A one-dimensional cluster ABCD with contact forces

The real line holds one particle A of mass 1, one particle B of mass 1, one particle C of mass 1 and one particle D of mass 1. H = Σpᵢ²/2mᵢ + Σgᵢⱼδ(xᵢ − xⱼ) over six pairs (ħ = 1), where g(AB) = −2, g(AC) = −1, g(AD) = −2, g(BC) = −1, g(BD) = −1 and g(CD) = 1. Is ABCD stable, and where is the bottom E of its spectrum?

Decimal bounds, including those on the margin of stability, are rounded outwards (lower ones down, upper ones up). Percentages come from the printed bounds.

A pair of reduced mass μ has the cusp exp(−κ|x|), with κ = −μg: κ(AB) = 2 × 1/2 = 1, κ(AC) = 1 × 1/2 = 1/2, κ(AD) = 2 × 1/2 = 1, κ(BC) = 1 × 1/2 = 1/2, κ(BD) = 1 × 1/2 = 1/2 and κ(CD) = −1 × 1/2 = −1/2. So AB is bound at −½ × 1 × 2 = −1, AC is bound at −½ × 1/2 × 1 = −1/4, AD is bound at −½ × 1 × 2 = −1, BC is bound at −½ × 1/2 × 1 = −1/4 and BD is bound at −½ × 1/2 × 1 = −1/4.

Hall–Post: the internal kinetic energy is the sum of the pairs' relative ones with weights (mᵢ + mⱼ)/4, and each weight divides that pair's energy. Dropping the CD repulsion leaves E ≥ −1/(1/2) − (1/4)/(1/2) − 1/(1/2) − (1/4)/(1/2) − (1/4)/(1/2) = −11/2 = −5.5000.

Barta: E is at least the least Hψ/ψ of any positive ψ. The product ψ of the six cusps cancels every δ, and decays in each gap at the rate a = Σκ of the pairs spanning it. With vᵢ = −∂ᵢ ln ψ/mᵢ, the twelve orderings up to reflection have
ordering | a | v | Hψ/ψ = −Σ½mv² | probability
ABCD | 5/2, 5/2, 1 | −5/2, 0, 3/2, 1 | −19/4 | 12/391
ABDC | 5/2, 5/2, 1/2 | −5/2, 0, 2, 1/2 | −21/4 | 24/391
ACBD | 5/2, 2, 1 | −5/2, 1/2, 1, 1 | −17/4 | 15/391
ACDB | 5/2, 2, 2 | −5/2, 1/2, 0, 2 | −21/4 | 15/782
ADBC | 5/2, 3/2, 1/2 | −5/2, 1, 1, 1/2 | −17/4 | 40/391
ADCB | 5/2, 3/2, 2 | −5/2, 1, −1/2, 2 | −23/4 | 10/391
BACD | 2, 5/2, 1 | −2, −1/2, 3/2, 1 | −15/4 | 15/391
BADC | 2, 5/2, 1/2 | −2, −1/2, 2, 1/2 | −17/4 | 30/391
BCAD | 2, 3/2, 1 | −2, 1/2, 1/2, 1 | −11/4 | 25/391
BDAC | 2, 2, 1/2 | −2, 0, 3/2, 1/2 | −13/4 | 75/782
CABD | 1/2, 2, 1 | −1/2, −3/2, 1, 1 | −9/4 | 75/391
CBAD | 1/2, 3/2, 1 | −1/2, −1, 1/2, 1 | −5/4 | 100/391
The least value, in ADCB, proves E ≥ −23/4 = −5.7500. The probabilities go as 1/Πa, and averaging gives E ≤ −4727/1564 ≤ −3.0223.

The v need not be a gradient. Squaring ∂ᵢ + mᵢvᵢ proves E ≥ −max Σ½mv² whenever the separation speeds of two neighbours, before and after their exchange, add up to at least −2g: 4 for AB, 2 for AC, 4 for AD, 2 for BC, 2 for BD and −2 for CD. The optimum rounds to this, with v reversed and negated in mirror images.
ordering | v | Σ½mv²
ABCD | −2.12, 0.1, 1.4, 0.6 | 3.4122
ABDC | −2.08, 0.2, 1.53, 0.33 | 3.4081
ACBD | −2.16, 0.14, 0.84, 1.2 | 3.4154
ACDB | −2.02, 0.58, −0.1, 1.54 | 3.3992
ADBC | −2.22, 0.31, 0.98, 0.92 | 3.41565
ADCB | −1.87, 0.82, −0.5, 1.56 | 3.42645
BACD | −2.01, −0.23, 1.47, 0.76 | 3.41575
BADC | −1.92, −0.2, 1.71, 0.42 | 3.41345
BCAD | −2, 0.03, 0.33, 1.64 | 3.3997
BDAC | −1.84, −0.58, 1.51, 0.91 | 3.4151
CABD | −1.12, −1.42, 0.91, 1.65 | 3.4107
CBAD | −1.18, −1.21, 0.46, 1.93 | 3.3965
In CBAD, for instance, CB has −0.03 + 2.03 = 2 with BCAD, BA has 1.67 + 2.33 = 4 with CABD and AD has 1.47 + 2.53 = 4 with CBDA. Hence E ≥ −3.42645.

For an upper bound, let the rate in a gap depend freely on the two groups that it separates: a = 2.3 for A–BCD, 1.9 for B–ACD, 0.79 for C–ABD, 1.4 for D–ABC, 2.4 for AB–CD, 2.2 for AC–BD and 1.8 for AD–BC.
ordering | probability, rounded to sum to 1 | v | Σ½mv² | contacts Σga
ABCD | 0.0447 | −2.3, −0.1, 1, 1.4 | 4.130 | −4.6 − 2.4 + 1.4 = −5.6
ABDC | 0.0792 | −2.3, −0.1, 1.61, 0.79 | 4.258 | −4.6 − 2.4 + 0.79 = −6.21
ACBD | 0.0487 | −2.3, 0.1, 0.8, 1.4 | 3.950 | −2.3 − 2.2 − 1.4 = −5.9
ACDB | 0.0359 | −2.3, 0.1, 0.3, 1.9 | 4.500 | −2.3 + 2.2 − 1.9 = −2
ADBC | 0.1056 | −2.3, 0.5, 1.01, 0.79 | 3.592 | −4.6 − 1.8 − 0.79 = −7.19
ADCB | 0.0439 | −2.3, 0.5, −0.1, 1.9 | 4.580 | −4.6 + 1.8 − 1.9 = −4.7
BACD | 0.0541 | −1.9, −0.5, 1, 1.4 | 3.410 | −3.8 − 2.4 + 1.4 = −4.8
BADC | 0.0959 | −1.9, −0.5, 1.61, 0.79 | 3.538 | −3.8 − 4.8 + 0.79 = −7.81
BCAD | 0.0721 | −1.9, 0.1, 0.4, 1.4 | 2.870 | −1.9 − 1.8 − 2.8 = −6.5
BDAC | 0.1046 | −1.9, −0.3, 1.41, 0.79 | 3.156 | −1.9 − 4.4 − 0.79 = −7.09
CABD | 0.1419 | −0.79, −1.41, 0.8, 1.4 | 2.606 | −0.79 − 4.4 − 1.4 = −6.59
CBAD | 0.1734 | −0.79, −1.01, 0.4, 1.4 | 1.882 | −0.79 − 3.6 − 2.8 = −7.19
The unrounded entries give E ≤ −3.2544, and sums of 3, 8 and 24 such functions give −3.2842, −3.3007 and −3.3077 (1.1 s).

Against E ≤ −3.3077, relative gaps are 66% for Hall–Post, 74% for Barta and 3.1% for the unrounded v, whose bound is −3.4104 (20 ms). Dropping the CD repulsion lowers that to −3.862. Uncertified, the optimum's multipliers (and the trial state) give probability 0.118 (0.150) to CBAD, 0.111 (0.129) to CABD and 0.103 (0.109) to ADBC, the trial state's three likeliest orderings, while ⟨δ⟩ is 1.24 (1.22) for AB, 0.70 (0.66) for AC, 1.16 (1.15) for AD, 0.70 (0.67) for BC, 0.89 (0.92) for BD and 0.29 (0.40) for CD.

The same bound on the fragments gives thresholds of at least −2.8728 for C + ABD, at least −1.8832 for D + ABC, −5/4 for AD + BC, at least −1.1183 for B + ACD, −1 for AB + CD, −1/2 for AC + BD and at least −0.4445 for A + BCD. So ABCD is stable, by at least 0.4349, or about 13% of |E|.